Temple–Kato bounds from the top down for a cosine potential between two walls

(a) A particle on 0 < θ < π, with ψ = 0 at both ends, has H = −d²/dθ² + V with V = −(1/4) cos θ − (1/4) cos 2θ (ħ²/2m = 1). E₀ < E₁ < … are its levels. Starting from a crude lower bound on E₂, enclose E₁ and then E₀.
(b) As in (a), with V = −cos θ − (1/4) cos 2θ.

Bounds are rounded outwards (lower ones down, upper ones up), and energy variances are rounded up. Gaps and percentages come from the rounded numbers as printed.

(a) Writing ψ = f(θ) sin θ turns H into −∇² + V on f, where ∇²f = f″ + 2f′ cot θ, with weight sin²θ, and V gains the constant 1. With c = cos θ ∈ [−1, 1] and the constant 1 included, V = −c²/2 − c/4 + 5/4.

Without V, level n is n(n + 2). Since
  V − 1/2 = −c²/2 − c/4 + 3/4 = (1 − c)(c/2 + 3/4) ≥ 0
min–max gives E₂ ≥ 8 + 1/2 = 17/2.

Write η for a state's mean energy and σ² for its variance. For χ = −1/20 + c + c²/15, (H − 4)χ = −c⁴/30 − 31c³/60 + c²/8 + 21c/80 + 1/240. Averaging over the normalized measure, ⟨cⁿ⁺²⟩/⟨cⁿ⟩ = (n + 1)/(n + 4) and odd moments vanish, so ⟨c²⟩ = 1/4, ⟨c⁴⟩ = 1/8, ⟨c⁶⟩ = 5/64 and ⟨c⁸⟩ = 7/128. Then
  ‖χ‖² = ⟨c⁴/225 + 2c³/15 + 149c²/150 − c/10 + 1/400⟩ = 1/1800 + 149/600 + 1/400 = 181/720
  (χ, (H − 4)χ) = ⟨−c⁶/450 − 61c⁵/900 − 38c⁴/75 + 101c³/600 + 1847c²/7200 − 43c/4800 − 1/4800⟩ = −1/5760 − 19/300 + 1847/28800 − 1/4800 = 1/2400
  ‖(H − 4)χ‖² = ⟨c⁸/900 + 31c⁷/900 + 931c⁶/3600 − 11c⁵/75 − 737c⁴/2880 + 883c³/14400 + 1343c²/19200 + 7c/3200 + 1/57600⟩ = 7/115200 + 931/46080 − 737/23040 + 1343/76800 + 1/57600 = 37/6400
so η₁ = 4 + (1/2400)/(181/720) = 7243/1810 and σ₁² = (37/6400)/(181/720) − (3/1810)² < 0.023. As (H − E₁)(H − 17/2) ≥ 0, E₁ ≥ 7243/1810 − 0.023/(17/2 − 7243/1810) > 3.9965.

Now E₁ ≥ 39/10 serves in Temple's inequality for the lowest level. For f = 1 + c/8, (H − 1)f = −c³/16 − 17c²/32 + 5c/32 + 1/4. With the same moments,
  ‖f‖² = ⟨c²/64 + c/4 + 1⟩ = 1/256 + 1 = 257/256
  (f, (H − 1)f) = ⟨−c⁴/128 − 33c³/256 − 131c²/256 + 3c/16 + 1/4⟩ = −1/1024 − 131/1024 + 1/4 = 31/256
  ‖(H − 1)f‖² = ⟨c⁶/256 + 17c⁵/256 + 269c⁴/1024 − 101c³/512 − 247c²/1024 + 5c/64 + 1/16⟩ = 5/16384 + 269/8192 − 247/4096 + 1/16 = 579/16384
so η = 1 + (31/256)/(257/256) = 288/257 and σ² = (579/16384)/(257/256) − (31/257)² < 0.0207. Thus E₀ ≥ 288/257 − 0.0207/(39/10 − 288/257) > 1.1131.

Since E₀ ≤ 288/257, also (H − 288/257)(H − E₁) ≥ 0, and χ gives Kato's E₁ ≤ 7243/1810 + 0.023/(7243/1810 − 288/257) < 4.0097.

So 1.1131 ≤ E₀ ≤ 1.1207, a gap of 0.47% of the zero-point energy (1.62). Numerically (uncertified) E₀ ≈ 1.11742. On the same scale the lower bound misses it by 0.27%, and the upper by 0.20%. The interval 3.9965 ≤ E₁ ≤ 4.0097, around the numerical 4.00121, is 0.46% of the numerical spacing.

(b) With c = cos θ ∈ [−1, 1] and the constant 1 included, V = −c²/2 − c + 5/4.

Without V, level n is n(n + 2). Since
  V + 1/4 = −c²/2 − c + 3/2 = (1 − c)(c/2 + 3/2) ≥ 0
min–max gives E₂ ≥ 8 − 1/4 = 31/4.

For χ = −3/20 + c + c²/5, (H − 4)χ = −c⁴/10 − 7c³/10 + c²/8 + 2c/5 + 1/80. Averaging over the normalized measure, ⟨cⁿ⁺²⟩/⟨cⁿ⟩ = (n + 1)/(n + 4) and odd moments vanish, so ⟨c²⟩ = 1/4, ⟨c⁴⟩ = 1/8, ⟨c⁶⟩ = 5/64 and ⟨c⁸⟩ = 7/128. Then
  ‖χ‖² = ⟨c⁴/25 + 2c³/5 + 47c²/50 − 3c/10 + 9/400⟩ = 1/200 + 47/200 + 9/400 = 21/80
  (χ, (H − 4)χ) = ⟨−c⁶/50 − 6c⁵/25 − 33c⁴/50 + 31c³/100 + 307c²/800 − 19c/400 − 3/1600⟩ = −1/640 − 33/400 + 307/3200 − 3/1600 = 1/100
  ‖(H − 4)χ‖² = ⟨c⁸/100 + 7c⁷/50 + 93c⁶/200 − 51c⁵/200 − 35c⁴/64 + 33c³/400 + 261c²/1600 + c/100 + 1/6400⟩ = 7/12800 + 93/2560 − 35/512 + 261/6400 + 1/6400 = 121/12800
so η₁ = 4 + (1/100)/(21/80) = 424/105 and σ₁² = (121/12800)/(21/80) − (4/105)² < 0.0346. As (H − E₁)(H − 31/4) ≥ 0, E₁ ≥ 424/105 − 0.0346/(31/4 − 424/105) > 4.0287.

Now E₁ ≥ 4 serves in Temple's inequality for the lowest level. For f = 1 + c/3, (H − 1)f = −c³/6 − 5c²/6 + c/12 + 1/4. With the same moments,
  ‖f‖² = ⟨c²/9 + 2c/3 + 1⟩ = 1/36 + 1 = 37/36
  (f, (H − 1)f) = ⟨−c⁴/18 − 4c³/9 − 29c²/36 + c/6 + 1/4⟩ = −1/144 − 29/144 + 1/4 = 1/24
  ‖(H − 1)f‖² = ⟨c⁶/36 + 5c⁵/18 + 2c⁴/3 − 2c³/9 − 59c²/144 + c/24 + 1/16⟩ = 5/2304 + 1/12 − 59/576 + 1/16 = 35/768
so η = 1 + (1/24)/(37/36) = 77/74 and σ² = (35/768)/(37/36) − (3/74)² < 0.0427. Thus E₀ ≥ 77/74 − 0.0427/(4 − 77/74) > 1.0261.

Since E₀ ≤ 77/74, also (H − 77/74)(H − E₁) ≥ 0, and χ gives Kato's E₁ ≤ 424/105 + 0.0346/(424/105 − 77/74) < 4.0497.

So 1.0261 ≤ E₀ ≤ 1.0406, a gap of 0.63% of the zero-point energy (2.29). Numerically (uncertified) E₀ ≈ 1.03504. On the same scale the lower bound misses it by 0.39%, and the upper by 0.24%. The interval 4.0287 ≤ E₁ ≤ 4.0497, around the numerical 4.03722, is 0.70% of the numerical spacing.